Bounds from the relative motion of a pair: 6 electrons (5 up, 1 down) in a 3D trap at coupling 1

In the 3D continuum and in oscillator units, 6 electrons (5 up, 1 down) have H = Σ (pᵢ² + rᵢ²)/2 + Σ 1/rᵢⱼ, with 15 pairs. Bound the lowest energy E.

Final and intermediate bounds are rounded outwards (lower ones down, upper ones up), with their coefficients rounded in the safe direction. Gaps come from the printed bounds.

1. Hall and Post's identity. Σ pᵢ² = ((Σ pᵢ)² + Σ (pᵢ − pⱼ)²)/6, and the same holds for positions. So H is the centre of mass, at 3/2, plus 1/3 of a sum over pairs of h = −∇² + r²/4 + 3/r. Total spin at least 2 makes at least 3·6·4/8 + 3 = 12 of the 15 pairs triplets on average, and those are odd in r. Odd levels lie higher, so that least number is the worst case.

2. The pair. If φu > 0 and Q = r(h − ε)(φu)/φ ≥ 0, then h ≥ ε at that angular momentum, by Barta's inequality. The polynomial u is the series solution of Q = 0, cut off and rounded down.
Even pairs are lowest at ℓ = 0.
ε = 3.29, φ = exp(−0.205r²): Q = −ru″ − (2 − 0.82r²)u′ + (3 − 2.06r + 0.0819r³)u.
Then u = 1 + 1.5r gives Q ≥ 2.44r − 1.86r² + 0.0819r³ + 0.122r⁴ ≥ r(r − 2.042)²(0.58014 + 0.122r), term by term.
Odd pairs are lowest at ℓ = 1.
ε = 3.92, φ = r·exp(−0.235r²): Q = −ru″ − (4 − 0.94r²)u′ + (3 − 1.57r + 0.0291r³)u.
Then u = 1 + 0.75r gives Q ≥ 0.68r − 0.473r² + 0.0291r³ + 0.0218r⁴ ≥ r(r − 2.29)²(0.1289 + 0.0218r), term by term.
Hence E ≥ 3/2 + 3.29 + 4·3.92 = 20.47.

3. A tangent instead. 1/r is convex in r², so 1/r ≥ 3/(2d) − r²/(2d³) for any d > 0, which leaves a solvable oscillator. The sum of rᵢⱼ² is the particle number times the sum of squared distances from the centre of mass, so only the relative modes soften, to a frequency Ω. Here Ω² = 1 − 6/d³ and the constant is 22.5/d. Filling shells, the relative modes give at least (25/2)Ω. At and near the optimized d:
d = 2.3: Ω = √(1 − 6/2.3³) ≥ 0.7119 and E ≥ 3/2 + (25/2)·0.7119 + 22.5/2.3 ≥ 20.181
d = 2.5: Ω = √(1 − 6/2.5³) ≥ 0.7848 and E ≥ 3/2 + (25/2)·0.7848 + 22.5/2.5 = 20.31
d = 3.1: Ω = √(1 − 6/3.1³) ≥ 0.8936 and E ≥ 3/2 + (25/2)·0.8936 + 22.5/3.1 ≥ 19.928

4. A trial state. Fill the unit oscillator's orbitals, labelled by Cartesian quanta: (0,0,0) (1,0,0) (0,1,0) (0,0,1) (1,1,0) for spin up; (0,0,0) for spin down. The pair distribution follows from the form factors ⟨a|e^(ik·r)|b⟩, quoted without e^(−x/2), where x = k²/2. Each mode contributes the Laguerre polynomial Lₙ(y) on the diagonal, and the squared modulus (m!/n!)y^(n−m)[Lₘ^(n−m)(y)]² between m < n quanta, with y half the square of that component of k. The squared form factors between different orbitals average to x/3 for (0,0,0)(1,0,0), (0,0,0)(0,1,0), (0,0,0)(0,0,1); x²/15 for (0,0,0)(1,1,0), (1,0,0)(0,1,0), (1,0,0)(0,0,1), (0,1,0)(0,0,1); x/3 − 2x²/15 + x³/35 for (1,0,0)(1,1,0), (0,1,0)(1,1,0); x³/105 for (0,0,1)(1,1,0).
Averaged over directions, the square of the diagonal form factors' sum is 36 − 20x + 11x²/3 − 26x³/105 + x⁴/105.
Exchange removes the sum of all squared moduli, 5 + 19x²/15 + 2x³/105 + x⁴/105 (spin up) and 1 (spin down).
Halving the rest, Σ⟨e^(ik·rᵢⱼ)⟩ = (15 − 10x + 1.2x² − 2x³/15)e^(−x). By Fourier transformation, xʲe^(−x) adds to ⟨rˢ⟩ the Gaussian's value times (−s/2)(1 − s/2)…(j − 1 − s/2).
In Σ⟨1/rᵢⱼ⟩ the powers of x count as 1, 1/2, 3/4, 15/8 times √(2/π), which gives (15 − 5 + 0.9 − 1/4)·√(2/π) ≤ 8.4975.
No particle can lose a quantum, so the centre of mass is in its ground state, and the relative motion has the oscillator energy 5 + 15/2 = 25/2, half of it kinetic.

5. The upper bound. Stretching only the relative coordinates by t gives ⟨H⟩ ≤ 3/2 + 25/(4t²) + 25t²/4 + 8.4975/t. At t = 1.16, E ≤ 21.881.

Result: 20.47 ≤ E ≤ 21.881. Relative to the trial energy's rise above the free level, 21.881 − 14 = 7.881, the gaps are 17.9% (last polynomial) and 19.9% (tangent). The pair's numerical solution, which guided each ε, would raise 20.47 to 20.752 (uncertified).

Second case. 6 electrons (5 up, 1 down) have H = Σ (pᵢ² + rᵢ²)/2 + Σ 1.7/rᵢⱼ, with 15 pairs.

1. Hall and Post's identity. Σ pᵢ² = ((Σ pᵢ)² + Σ (pᵢ − pⱼ)²)/6, and the same holds for positions. So H is the centre of mass, at 3/2, plus 1/3 of a sum over pairs of h = −∇² + r²/4 + 5.1/r. Total spin at least 2 makes at least 3·6·4/8 + 3 = 12 of the 15 pairs triplets on average, and those are odd in r.

2. The pair.
Even pairs are lowest at ℓ = 0.
ε = 4.17, φ = exp(−0.165r²): Q = −ru″ − (2 − 0.66r²)u′ + (5.1 − 3.18r + 0.1411r³)u.
Then u = 1 + 2.5r gives Q ≥ 0.1 + 9.57r − 6.3r² + 0.141r³ + 0.352r⁴ ≥ r(r − 2.32)²(1.774 + 0.352r), term by term.
ε = 4.37, φ = exp(−0.225r²): Q = −ru″ − (2 − 0.9r²)u′ + (5.1 − 3.02r + 0.0475r³)u.
Then u = 1 + 2.5r + 1.6r² gives Q ≥ 0.1 + 0.13r + 2.86r² − 1.91r³ + 0.118r⁴ + 0.076r⁵ ≥ r²(r − 2.423)²(0.48629 + 0.076r), term by term.
Odd pairs are lowest at ℓ = 1.
ε = 4.74, φ = r·exp(−0.21r²): Q = −ru″ − (4 − 0.84r²)u′ + (5.1 − 2.64r + 0.0736r³)u.
Then u = 1 + 1.27r gives Q ≥ 0.02 + 3.837r − 2.286r² + 0.0736r³ + 0.09347r⁴ ≥ r(r − 2.61)²(0.5615 + 0.09347r), term by term.
ε = 4.847, φ = r·exp(−0.245r²): Q = −ru″ − (4 − 0.98r²)u′ + (5.1 − 2.397r + 0.0099r³)u.
Then u = 1 + 1.275r + 0.4105r² gives Q ≥ 0.0005r + 0.28687r² − 0.16949r³ + 0.012622r⁴ + 0.0040639r⁵ ≥ r²(r − 2.835)²(0.035664 + 0.0040639r), term by term.
The first polynomials give E ≥ 3/2 + 4.17 + 4·4.74 = 24.63, and the last E ≥ 3/2 + 4.37 + 4·4.847 = 25.258.

3. A tangent instead. Here Ω² = 1 − 10.2/d³ and the constant is 38.25/d. Filling shells, the relative modes give at least (25/2)Ω. At and near the optimized d:
d = 2.4: Ω = √(1 − 10.2/2.4³) ≥ 0.5120 and E ≥ 3/2 + (25/2)·0.5120 + 38.25/2.4 ≥ 23.837
d = 2.7: Ω = √(1 − 10.2/2.7³) ≥ 0.6941 and E ≥ 3/2 + (25/2)·0.6941 + 38.25/2.7 ≥ 24.342
d = 3.4: Ω = √(1 − 10.2/3.4³) ≥ 0.8605 and E ≥ 3/2 + (25/2)·0.8605 + 38.25/3.4 ≥ 23.506

4. A trial state. As in the last case.

5. The upper bound. Stretching only the relative coordinates by t gives ⟨H⟩ ≤ 3/2 + 25/(4t²) + 25t²/4 + 14.446/t. At t = 1.25, E ≤ 26.823.

Result: 25.258 ≤ E ≤ 26.823. Relative to the trial energy's rise above the free level, 26.823 − 14 = 12.823, the gaps are 17.1% (first polynomial), 12.2% (last polynomial) and 19.3% (tangent). The pair's numerical solution would raise 25.258 to 25.366 (uncertified).